Adsorbed layer on the stuffed honeycomb lattice, with V₁, V₁′, V₂′, W, ε_A and ε_B

The infinite stuffed honeycomb lattice consists of the integer points (x, y), of type A where x − y is divisible by 3 and B elsewhere, with metric R² = x² + xy + y². Each site has an occupation n = 0 or 1, and H = Σ V nᵢnⱼ + Σ W nᵢnⱼnₖ, counting each pair once, with couplings labelled by symmetry class. A particle also costs ε_A on type A and ε_B on type B. The particles model adatoms on the top (A) and hollow (B) sites of a close-packed layer, ignoring any lower symmetry of the substrate. W acts on every image of the equilateral triangle (0,0), (1,0), (0,1) (2 per site).

class | R² | example | pairs per site
1 | 1 | (0,0) to (1,0), A–B | 2
1′ | 1 | (1,0) to (0,1), B–B | 1
2′ | 3 | (0,0) to (1,1), A–A | 1

Bound the least energy per site E₀ at each coverage θ from 0 to 1, for (V₁, V₁′, V₂′, W, ε_A, ε_B) = (8, 4, 5, −1, 6, 0), (8, −7, 4, −3, 0, 4), (10, 9, 2, −4, 0, 1), (20, 14, 2, 10, 0, 7) and (12, 2, 4, −5, 0, 12).

With spatial averages θ = ⟨n⟩, P = ⟨nᵢnⱼ⟩ and T = ⟨nᵢnⱼnₖ⟩, the energy per site is E = 2V₁P₁ + V₁′P₁′ + V₂′P₂′ + 2WT + (1/3)ε_A θ_A + (2/3)ε_B θ_B. An inequality that holds in every state of a small cluster can be averaged over all the cluster's symmetry images. That makes it a linear constraint on these moments in any configuration, periodic or not. Below, a, b, c, … are the values on a cluster's sites, in order, and brackets give the classes of their pairs. Coexisting domains of two structures attain the chord between their points (θ, E). Kanamori's method proves a chord to be E₀ by writing E minus the chord as a sum of nonnegative terms. Overall θ = (θ_A + 2θ_B)/3.

For (8, 4, 5, −1, 6, 0), E = 2θ_A + 16P₁ + 4P₁′ + 5P₂′ − 2T. A search of periodic cells suggests these structures, with moments (θ_A, θ_B, P₁, P₁′, P₂′, T):
I: the empty lattice; (0, 0, 0, 0, 0, 0); θ = 0, E = 0
II: particles only where x − y ≡ 1 mod 3 (3-site cell); (0, 1/2, 0, 0, 0, 0); θ = 1/3, E = 0
III: vacancies on type A and particles on type B; (0, 1, 0, 1, 0, 0); θ = 2/3, E = 4
IV: vacancies only at (0,0), (2,2), with periods (3,0), (0,3) (9-site √3×√3 cell); (1/3, 1, 1/3, 1, 0, 1/3); θ = 7/9, E = 28/3
V: vacancies only at (0,0), with periods (3,0), (0,3) (9-site √3×√3 cell); (2/3, 1, 2/3, 1, 1/3, 2/3); θ = 8/9, E = 49/3
VI: the full lattice; (1, 1, 1, 1, 1, 1); θ = 1, E = 25

On the equilateral triangle a (0,0), b (1,0), c (0,1) [types ABB; ab, ac in class 1; abc in T], ⟨ab(1−c) + ac(1−b)⟩ = 2P₁ − 2T, so L₁ = P₁ − T ≥ 0.
Chord I–II is exact, as E = 2L₁ + 2θ_A + 14P₁ + 4P₁′ + 5P₂′ ≥ 0.
On the equilateral triangle a (0,0), b (1,0), c (0,1) [types ABB; ab, ac in class 1; bc in 1′], the integer N = a+b+c has ⟨N⟩ = θ_A + 2θ_B and ⟨N²⟩ = θ_A + 2θ_B + 4P₁ + 2P₁′, so (N−1)(N−2) ≥ 0 gives L₂ = 1 − θ_A − 2θ_B + 2P₁ + P₁′ ≥ 0.
Chord II–III is exact, as E − (12θ − 4) = 2L₁ + 4L₂ + 2θ_A + 6P₁ + 5P₂′ ≥ 0.
On (0,0), (1,0) [types AB; in class 1], L₃ = ⟨(1−a)(1−b)⟩ = 1 − θ_A − θ_B + P₁ ≥ 0.
On (1,0), (0,1) [types BB; in class 1′], L₄ = ⟨(1−a)(1−b)⟩ = 1 − 2θ_B + P₁′ ≥ 0.
Chord III–IV is exact, as E − (48θ − 28) = 2L₁ + 14L₃ + 4L₄ + 10(1 − θ_B) + 5P₂′ ≥ 0.
On (2,−1), (0,0), (1,1) [types AAA; all pairs in class 2′], (a+b+c−1)(a+b+c−2) ≥ 0 gives L₅ = 1 − 3θ_A + 3P₂′ ≥ 0.
Chord IV–V is exact, as E − (63θ − 119/3) = 2L₁ + 14L₃ + 4L₄ + (5/3)L₅ + 20(1 − θ_B) ≥ 0.
On (0,0), (1,1) [types AA; in class 2′], L₆ = ⟨(1−a)(1−b)⟩ = 1 − 2θ_A + P₂′ ≥ 0.
Chord V–VI is exact, as E − (78θ − 53) = 2L₁ + 14L₃ + 4L₄ + 5L₆ + 30(1 − θ_B) ≥ 0.

So at chemical potential μ the ground state has θ = 1/3 for 0 < μ < 12, θ = 2/3 for 12 < μ < 48, θ = 7/9 for 48 < μ < 63 and θ = 8/9 for 63 < μ < 78. A linear program at fixed θ also bounds E₀, starting from the range that the one-site moments leave each term alone (Fréchet's inequalities). At the θ of II, III, IV and V these already give E₀ ≥ 0, 4, 28/3 and 49/3, which they attain. The L add nothing there.

For (8, −7, 4, −3, 0, 4), E = (8/3)θ_B + 16P₁ − 7P₁′ + 4P₂′ − 6T. The candidates are:
I: θ = 0, E = 0
III: θ = 2/3, E = −13/3
IV: θ = 7/9, E = −1
V: θ = 8/9, E = 11/3
VI: θ = 1, E = 29/3

On (0,0), (1,0), (0,1) [types ABB; ab, ac in 1; bc in 1′; abc in T], ⟨b(1−a)(1−c) + c(1−a)(1−b)⟩ = 2θ_B − 2P₁ − 2P₁′ + 2T, so L₇ = θ_B − P₁ − P₁′ + T ≥ 0.
Chord I–III is exact, as E + (13/2)θ = 13L₁ + 7L₇ + (13/6)θ_A + 10P₁ + 4P₂′ ≥ 0.
Chord III–IV is exact, as E − (30θ − 73/3) = 6L₁ + 10L₃ + (22/3)(1 − θ_B) + 7(1 − P₁′) + 4P₂′ ≥ 0.
Chord IV–V is exact, as E − (42θ − 101/3) = 6L₁ + 10L₃ + (4/3)L₅ + (46/3)(1 − θ_B) + 7(1 − P₁′) ≥ 0.
Chord V–VI is exact, as E − (54θ − 133/3) = 6L₁ + 10L₃ + 4L₆ + (70/3)(1 − θ_B) + 7(1 − P₁′) ≥ 0.
So θ = 2/3 for −13/2 < μ < 30, θ = 7/9 for 30 < μ < 42 and θ = 8/9 for 42 < μ < 54.

For (10, 9, 2, −4, 0, 1), E = (2/3)θ_B + 20P₁ + 9P₁′ + 2P₂′ − 8T. The candidates are:
I: θ = 0, E = 0
VII: particles only at (0,0), with periods (3,0), (0,3) (9-site √3×√3 cell); (1/3, 0, 0, 0, 0, 0); θ = 1/9, E = 0
VIII: particles only at (0,0), (2,0), (0,2), with periods (2,2), (−2,4) (12-site 2×2 cell); (1/4, 1/4, 0, 0, 0, 0); θ = 1/4, E = 1/6
II: θ = 1/3, E = 1/3
III: θ = 2/3, E = 29/3
IV: θ = 7/9, E = 41/3
V: θ = 8/9, E = 55/3
VI: θ = 1, E = 71/3

Chord I–VII is exact, as E = 8L₁ + (2/3)θ_B + 12P₁ + 9P₁′ + 2P₂′ ≥ 0.
On the centred triangle a (2,−1), b (0,0), c (1,0), d (1,1) [types AABA; ac, bc, cd in 1; ab, ad, bd in 2′], N = a+b+c+d has ⟨N⟩ = 3θ_A + θ_B and ⟨N²⟩ = 3θ_A + θ_B + 6P₁ + 6P₂′, so (N−1)(N−2) ≥ 0 gives L₈ = 1 − 3θ_A − θ_B + 3P₁ + 3P₂′ ≥ 0.
Chord VII–VIII is exact, as E − ((6/5)θ − 2/15) = 8L₁ + (2/15)L₈ + (58/5)P₁ + 9P₁′ + (8/5)P₂′ ≥ 0.
On the rhombus a (0,0), b (1,0), c (0,1), d (1,1) [types ABBA; ab, ac, bd, cd in 1; bc in 1′; ad in 2′], N = a+b+c+d has ⟨N⟩ = 2θ_A + 2θ_B and ⟨N²⟩ = 2θ_A + 2θ_B + 8P₁ + 2P₁′ + 2P₂′, so (N−1)(N−2) ≥ 0 gives L₉ = 1 − 2θ_A − 2θ_B + 4P₁ + P₁′ + P₂′ ≥ 0.
Chord VIII–II is exact, as E − (2θ − 1/3) = 8L₁ + (1/3)L₉ + (32/3)P₁ + (26/3)P₁′ + (5/3)P₂′ ≥ 0.
On the sites of L₇, L₁₀ = ⟨(1−a)(1−b)(1−c)⟩ = 1 − θ_A − 2θ_B + 2P₁ + P₁′ − T ≥ 0.
Chord II–III is exact, as E − (28θ − 9) = (4/3)L₁ + 2L₂ + (1/3)L₉ + (20/3)L₁₀ + (5/3)P₂′ ≥ 0.
Chord III–IV is exact, as E − (36θ − 43/3) = (4/3)L₁ + (16/3)L₃ + (7/3)L₄ + (20/3)L₁₀ + 2P₂′ ≥ 0.
Chord IV–V is exact, as E − (42θ − 19) = (16/3)L₁ + (28/3)L₃ + (19/3)L₄ + (2/3)L₅ + (8/3)L₁₀ ≥ 0.
Chord V–VI is exact, as E − (48θ − 73/3) = 8L₁ + 12L₃ + 9L₄ + 2L₆ + (4/3)(1 − θ_B) ≥ 0.
So θ = 1/9 for 0 < μ < 6/5, θ = 1/4 for 6/5 < μ < 2, θ = 1/3 for 2 < μ < 28, θ = 2/3 for 28 < μ < 36, θ = 7/9 for 36 < μ < 42 and θ = 8/9 for 42 < μ < 48. At θ = 1/3 the linear program's bound, with Fréchet's inequalities always kept, drops from 1/3 to 4/15 without L₉. No other single L matters there.

For (20, 14, 2, 10, 0, 7), E = (14/3)θ_B + 40P₁ + 14P₁′ + 2P₂′ + 20T. The candidates are:
I: θ = 0, E = 0
VII: θ = 1/9, E = 0
IX: particles only at (0,0), (2,2), with periods (3,0), (0,3) (9-site √3×√3 cell); (2/3, 0, 0, 0, 1/3, 0); θ = 2/9, E = 2/3
X: particles on type A and vacancies on type B; (1, 0, 0, 0, 1, 0); θ = 1/3, E = 2
III: θ = 2/3, E = 56/3
IV: θ = 7/9, E = 116/3
V: θ = 8/9, E = 178/3
VI: θ = 1, E = 242/3

Chord I–VII is exact, as E = (14/3)θ_B + 40P₁ + 14P₁′ + 2P₂′ + 20T ≥ 0.
Chord VII–IX is exact, as E − (6θ − 2/3) = (2/3)L₅ + (2/3)θ_B + 40P₁ + 14P₁′ + 20T ≥ 0.
Chord IX–X is exact, as E − (12θ − 2) = (1/3)L₆ + (5/3)L₉ + (100/3)P₁ + (37/3)P₁′ + 20T ≥ 0.
Chord X–III is exact, as E − (50θ − 44/3) = 12L₂ + (2/3)L₃ + 2L₉ + (22/3)P₁ + 20T ≥ 0.
Chord III–IV is exact, as E − (180θ − 304/3) = 60L₃ + 34L₄ + 20L₇ + (22/3)(1 − θ_B) + 2P₂′ ≥ 0.
Chord IV–V is exact, as E − (186θ − 106) = 60L₃ + 34L₄ + (2/3)L₅ + 20L₇ + (34/3)(1 − θ_B) ≥ 0.
Chord V–VI is exact, as E − (192θ − 334/3) = 60L₃ + 34L₄ + 2L₆ + 20L₇ + (46/3)(1 − θ_B) ≥ 0.
So θ = 1/9 for 0 < μ < 6, θ = 2/9 for 6 < μ < 12, θ = 1/3 for 12 < μ < 50, θ = 2/3 for 50 < μ < 180, θ = 7/9 for 180 < μ < 186 and θ = 8/9 for 186 < μ < 192.

For (12, 2, 4, −5, 0, 12), E = 8θ_B + 24P₁ + 2P₁′ + 4P₂′ − 10T. The candidates are:
I: θ = 0, E = 0
VII: θ = 1/9, E = 0
IX: θ = 2/9, E = 4/3
III: θ = 2/3, E = 10
IV: θ = 7/9, E = 44/3
V: θ = 8/9, E = 62/3
VI: θ = 1, E = 28

Chord I–VII is exact, as E = 10L₁ + 8θ_B + 14P₁ + 2P₁′ + 4P₂′ ≥ 0.
Chord VII–IX is exact, as E − (12θ − 4/3) = 10L₁ + (4/3)L₅ + 14P₁ + 2P₁′ ≥ 0.
Chord IX–III is exact, as E − ((39/2)θ − 3) = (21/2)L₁ + (1/2)L₇ + (1/2)L₈ + (5/2)L₉ + (5/2)P₁ ≥ 0.
Chord III–IV is exact, as E − (42θ − 18) = 10L₁ + 14L₃ + 2L₄ + 2(1 − θ_B) + 4P₂′ ≥ 0.
Chord IV–V is exact, as E − (54θ − 82/3) = 10L₁ + 14L₃ + 2L₄ + (4/3)L₅ + 10(1 − θ_B) ≥ 0.
Chord V–VI is exact, as E − (66θ − 38) = 10L₁ + 14L₃ + 2L₄ + 4L₆ + 18(1 − θ_B) ≥ 0.
So θ = 1/9 for 0 < μ < 12, θ = 2/9 for 12 < μ < 39/2, θ = 2/3 for 39/2 < μ < 42, θ = 7/9 for 42 < μ < 54 and θ = 8/9 for 54 < μ < 66.

The searches whose results were kept took 0.05 s, with candidate clusters and inequalities already listed.